Weighted Anderson clusters for a spin-(½, 3/2, 1) Heisenberg strip with three sites, one triangle and one pentagon per cell

Each cell n ∈ ℤ has spins aₙ, bₙ and cₙ of lengths ½, 3/2 and 1 (ħ = 1), and

H = Σₙ [aₙ·bₙ + bₙ·aₙ₊₁ + aₙ·cₙ + cₙ·aₙ₊₂ + bₙ·bₙ₊₁].

Bound the ground-state energy per cell, e, by sharing each coupling among its copies in a finite cluster, equally and then optimally.

Gaps come from the printed, rounded bounds. A tiny safety margin can put a bound just below a level that is a round number.

If the translates of K add up to H, then e is at least K's lowest level. All bounds are verified and rounded outwards. On the consecutive sites b₁, c₁, a₂, b₂, c₂, a₃ (written b₁…a₃), equal shares give

K = a₂·b₂ + (1/2) (b₁·a₂ + b₂·a₃) + a₂·c₂ + c₁·a₃ + b₁·b₂.

The lowest sectors of K begin at −5.955 for total spin 0 (10 multiplets), −6.032 for 1 (25), −5.438 for 2 (29) and −4.126 for 3 (23). So e ≥ −6.032.

The lowest multiplet has ⟨b₁·a₂⟩ = 0.50 and ⟨b₂·a₃⟩ = −0.49. To first order, moving part of a positive coupling to a copy with a higher mean raises the level. Optimizing and rounding gives

K = a₂·b₂ + b₁·a₂ + a₂·c₂ + c₁·a₃ + b₁·b₂.

The lowest sectors of K begin at −5.75000 for total spin 0, −5.75000 for 1, −5.250 for 2 and −3.75 for 3. So e ≥ −5.75001. This cluster's −5.75 in the table below was confirmed in exact arithmetic.

Matrix-product states of bond dimension χ give e ≤ −3.863 (χ = 2), −4.102 (χ = 4), −4.308 (χ = 8), −4.363 (χ = 16), −4.379 (χ = 32) and −4.383 (χ = 48). For 7 of the 9 clusters tried, picked by their results, the table has the lower bound with equal shares, that level's total spin, and the bound with optimized shares. A gap is the distance to −4.383 as a fraction of |e| ≈ 4.383.

cluster | spins | states | equal shares | total spin | gap | optimized | gap | time
b₁…a₃ | 6 | 576 | −6.032 | 1 | 38% | −5.75 | 31% | 0.03 s
a₁…a₃ | 7 | 1152 | −5.882 | ½ | 34% | −5.75001 | 31% | 0.05 s
c₁…c₃ | 7 | 1728 | −5.750 | 2 | 31% | −5.25001 | 20% | 0.07 s
b₁…b₃ | 7 | 2304 | −5.148 | 5/2 | 17% | −5.111 | 17% | 0.03 s
a₁…b₃ | 8 | 4608 | −5.282 | 2 | 21% | −5.108 | 17% | 0.2 s
b₁…a₄ | 9 | 13824 | −5.049 | 3 | 15% | −4.655 | 6.2% | 1 s
c₁…b₄ | 9 | 13824 | −5.049 | 3 | 15% | −4.655 | 6.2% | 1 s

So −4.655 ≤ e ≤ −4.383. The lower bound comes from the row b₁…a₄, by a separate certificate that is not printed. On b₁…b₃ optimizing gains 0.037. With the rest kept equal, reweighting aₙ·bₙ alone recovers 94% of the unrounded gain; bₙ·aₙ₊₁ alone, 94%; bₙ·bₙ₊₁ alone, under 0.1% (separate gains need not add up).

On c₁…b₄, the rounded shares below, listed from left to right, prove e ≥ −4.658. This cluster's −4.655 in the table above uses the shares before rounding. At the optimum, some state of the lowest level gives all copies of a term one mean. The means are uncertified.

term | copies' means at equal shares | new shares | common mean at the optimum | trial state
aₙ·bₙ | −0.65, 0.37, −0.20 | 0, 0.73, 0.27 | −0.031 | −0.121
bₙ·aₙ₊₁ | −0.69, 0.01 | 0.63, 0.37 | −0.276 | −0.123
aₙ·cₙ | −0.81, −0.70 | 0, 1 | −0.733 | −0.703
cₙ·aₙ₊₂ | −0.70, −0.97 | 1, 0 | −0.730 | −0.704
bₙ·bₙ₊₁ | −2.85, −3.07 | 0.54, 0.46 | −2.885 | −2.733

With coupling J on bₙ·bₙ₊₁, the cluster b₁…a₃ has these rounded best shares. The upper bounds use χ ≤ 16.

J | equal-share bound | shares of bₙ·aₙ₊₁ | e ≥ | e ≤
0.25 | −3.440 | 1, 0 | −3.1875 | −2.589
0.5 | −4.273 | 1, 0 | −3.875 | −3.059
1.5 | −7.844 | 1, 0 | −7.625 | −5.733
2 | −9.679 | 1, 0 | −9.5 | −7.118